CH₃ torsion in hydroxyacetone: the A–E splitting

The CH₃ group of hydroxyacetone (SMILES CC(=O)CO), with the dihedrals C–C–O–H near 5° and O–C–C–O near 5°, turns about its C–C bond. In cm⁻¹, on 2π-periodic functions,

H = −5.54 d²/dφ² + V, V = 53(1 − cos 3φ)/2 − 37(1 − cos 6φ)/2.

V was fitted to MP2/def2-TZVP energies along a relaxed scan, and F = 5.54 comes from the reduced moment of inertia; the rounded numbers define H.

H mixes the waves exp(imφ) only within a class of m modulo 3. Let E_A and E_E be the lowest levels for m ≡ 0 and m ≡ 1, and bound δ = E_E − E_A. All claims are about this model, not about experiment.

Bounds, including derived ones, are rounded outwards (lower ones down, upper ones up). Widths and ratios come from the printed numbers.

With c = cos 3φ, V = −10.5 − 26.5c + 37c² ≥ −15.3. The positive function exp(bc) has local energy Hψ/ψ = V + 49.86(bc − b²(1 − c²)). At b = 0.14 that is −11.47726 − 19.5196c + 37.97726c², least at c = 0.257, so by Barta's inequality both levels are at least −14.0.

In plane waves the diagonal is 5.54m² + 8, and m is coupled to m ± 3 by −13.25 and to m ± 6 by 9.25. For E_E keep the 3 waves m = −2, 1, 4, whose diagonal entries are 30.16, 13.54, 96.64. The lowest eigenvector of this block is about (0.449, 0.890, 0.084), and gives E_E ≤ 5.610.

Since V ≥ −15.3 and E_E ≤ 5.7, on the omitted waves H − E_E is at least the diagonal matrix 5.54m² − 21, which is 117.5 at m = −5, 250.46 at m = 7, 333.56 at m = −8 and 533 at m = 10, and larger beyond. Eliminating them (a Schur complement) therefore takes at most Σₘ H_am H_mb/(5.54m² − 21) from the block, as a matrix in a and b. The corners lose 13.25²/117.5 + 9.25²/333.56 = 1.7507 at m = −2 and 13.25²/250.46 + 9.25²/533 = 0.86149 at m = 4; the off-diagonal entries beside them lose −1.04 and −0.489, and the diagonal loses 1.07 at m = 1. With 5.306 subtracted from its diagonal, the lowered block has the positive pivots 23.10, 0.7145, 0.013. So E_E ≥ 5.306.

Keeping more waves of least |m| in each class gives:

waves | E_A | E_E | δ | width/final δ | time
1 | [−7, 8] | ≤ 13.6 | no bound | – | 2 ms
3 | [2.103, 2.561] | [5.306, 5.610] | [2.74, 3.51] | 0.24 | 8 ms
5 | [2.147, 2.170] | [5.325, 5.384] | [3.155, 3.237] | 0.026 | 20 ms
7 | [2.14902, 2.14917] | [5.328944, 5.329009] | [3.17977, 3.17999] | 6.9×10⁻⁵ | 30 ms

With 1 wave the omitted floor, 6.86 at |m| = 2, is not above the rounded upper bound 13.6, so E_E has no Schur bound. Barta's bound misses E_A by 16, or 5.0 times δ, and the Schur bound overtakes it with 1 wave. The two levels' brackets separate with 3 waves. For hydroxyacetone the splitting is 95.327 to 95.334 GHz, 0.574 of the free rotor's value 5.54 cm⁻¹.

Changing one thing at a time:

change | waves | E_A | δ | lower end/3.17977
CD₃ (F = 2.93) | 11 | [−0.54482, −0.54481] | [0.8814, 0.8815] | 0.277
CT₃ (F = 2.06) | 11 | [−1.9952, −1.9951] | [0.3706, 0.3707] | 0.117
cos 6φ term dropped | 7 | [20.156, 20.157] | [2.79207, 2.79208] | 0.878
coefficient 53 lowered to 45 | 7 | [−0.51788, −0.51767] | [3.601, 3.602] | 1.13
coefficient 53 raised to 61 | 7 | [4.6487, 4.6488] | [2.790, 2.791] | 0.877

Without the term in cos 6φ H is Mathieu's operator with q = 53/49.86 ≈ 1.06298. The deep-well formula 299.16·√(2/π)·q^(3/4)·exp(−4√q) gives 4.043, which is 1.45 times the certified 2.79207.

Gaps and ratios use the printed bounds unless stated. Intermediate decimals and uncertified values are each rounded from full precision. The final splitting is the row with 7 waves.